Quantum bond vibrations in an acyclic C₁₄H₁₆ skeleton

In a Su–Schrieffer–Heeger model without Coulomb terms, 14 π electrons in all, each of spin ½, move on 14 carbon atoms, bonded along 1–2–3–4–5–6–7–8, 4–13–14, 5–10–11–12, 6–9. The one-electron matrix h has −t on each of the 13 bonds, and each t is the coordinate of its own untruncated oscillator, with the potential (t − 1)²/κ and the quantum ω. In units of an unstrained bond's hopping, κ = 0.4 and ω = 0.1. Enclose the ground energy E, counted from the free oscillators' zero-point energy.

Bounds are rounded outwards (lower ones down, upper ones up), and both terms of a bond's energy are rounded so as to lower it. The tables' gaps come from the printed numbers.

At t = 1, det(x + h) = x¹⁴ − 13x¹² + 63x¹⁰ − 145x⁸ + 165x⁶ − 87x⁴ + 18x² − 1. The occupied Hückel levels are −2.261, −1.725, −1.483, −1.264, −0.856, −0.546, −0.293, which before rounding give −16.855. A Lewis structure that doubles 1–2, 3–4, 5–10, 6–9, 7–8, 11–12, 13–14, at t = 1.4, gives E ≤ −7·2.4 = −16.8.

At any geometry the electrons' energy is at least −tr|X|, with X = h − μ, and tr|X| ≤ tr(A + XA⁻¹X)/2 for every matrix A > 0. That is quadratic in the t's, so H lies above a set of softened harmonic oscillators. For μ = 0 and a diagonal A, each atom adds −A/2. A bond gains −ct², with c the mean of 1/A on its two atoms, and its ground energy is −c/(1 − κc) + (ω/2)(√(1 − κc) − 1).
A = 1.8, as in McClelland's bound, gives E ≥ −14·0.9 − 13(0.7143 + 0.006) = −21.9639. Better, take A = 1.3 on the five atoms with one bond, 1.8 on the six atoms with two bonds and 2.2 on the three atoms with three bonds:
four bonds of type 1–2: c = 155/234, 1 − κc = 86/117, energy −0.9012 − 0.0072
one bond of type 1–3: c = 175/286, 1 − κc = 108/143, energy −0.8102 − 0.0066
two bonds of type 2–2: c = 5/9, 1 − κc = 7/9, energy −0.7143 − 0.006
four bonds of type 2–3: c = 50/99, 1 − κc = 79/99, energy −0.633 − 0.0054
two bonds of type 3–3: c = 5/11, 1 − κc = 9/11, energy −0.5556 − 0.0048
So E ≥ −(5·1.3 + 6·1.8 + 3·2.2)/2 − 4·0.9084 − 1·0.8168 − 2·0.7203 − 4·0.6384 − 2·0.5604 = −21.5154.

From above, relaxing the bonds to t = 1 + κp, with p the bond order, moves the levels to −2.75, −2.17, −1.89, −1.63, −1.17, −0.80, −0.45, at an elastic cost of 2.454. From the unrounded levels, that determinant gives E ≤ −19.273, and mixing in states with one phonon and one electron–hole pair gives E ≤ −19.296 (20 ms). The unrounded levels' HOMO–LUMO gap goes from 0.586 to 0.910. The tables give upper minus lower bound relative to the upper bound's gain over Hückel, here 2.441. The choice A = |X|, with μ at the Fermi level, makes the inequality exact at one geometry. At the relaxed one its diagonal is 1.20, 1.74, 1.52, 1.89, 1.87, 1.98, 1.69, 1.28, 1.15, 1.53, 1.74, 1.20, 1.70, 1.25. The first two rows are worked above, and each later bound is a separate certificate with a full matrix A.
A | E ≥ | gap
a number | −21.9639 | 109%
by number of bonds | −21.5154 | 91%
|X| with every t ≈ 1.26 | −19.557 | 11%
|X| at the relaxed geometry | −19.396 | 4.1%
optimized (5 ms) | −19.395 | 4.1%

At the relaxed geometry the comparison potential touches the true one and is convex, so for classical nuclei that geometry is the global minimum (to 10⁻⁶ in energy). The optimized A leaves frequencies of 0.72, 0.72, 0.75, 0.76, 0.78, 0.80, 0.81, 0.85, 0.87, 0.88, 0.88, 0.89, 0.90 times ω. Against the determinant it loses 0.122, 1.1% of that in the potential's minimum and 98.9% in zero-point energy, while the phonon admixture gains 0.023. Uncertified:
bonds | Hückel p | relaxed t | mean t in the lower bound
1–2, 11–12 | 0.85 | 1.35 | 1.35
2–3 | 0.51 | 1.18 | 1.19
3–4 | 0.70 | 1.30 | 1.29
4–5, 4–13 | 0.43 | 1.16 | 1.16
5–6 | 0.40 | 1.15 | 1.15
5–10 | 0.71 | 1.30 | 1.30
6–7 | 0.41 | 1.14 | 1.15
6–9 | 0.81 | 1.34 | 1.34
7–8 | 0.91 | 1.37 | 1.37
10–11 | 0.51 | 1.18 | 1.18
13–14 | 0.89 | 1.37 | 1.36

one change | range of relaxed t | E ≥, relaxed A | E ≥, optimized A | E ≤ | gap
ω = 0.03 | as above | −19.310 | −19.310 | −19.280 | 1.2%
ω = 0.3 | as above | −19.640 | −19.629 | −19.336 | 12%
ω = 0.5 | as above | −19.885 | −19.856 | −19.371 | 19%
ω = 1 | as above | −20.496 | −20.393 | −19.440 | 37%
κ = 0.1 | 1.04 to 1.09 | −17.489 | −17.489 | −17.459 | 5.0%
κ = 0.2 | 1.08 to 1.18 | −18.123 | −18.123 | −18.068 | 4.5%
κ = 0.3 | 1.11 to 1.28 | −18.759 | −18.758 | −18.680 | 4.3%
κ = 1.2 | 1.35 to 2.15 | −24.562 | −24.560 | −24.349 | 2.8%
κ = 1.5 | 1.40 to 2.44 | −26.533 | −26.530 | −26.294 | 2.5%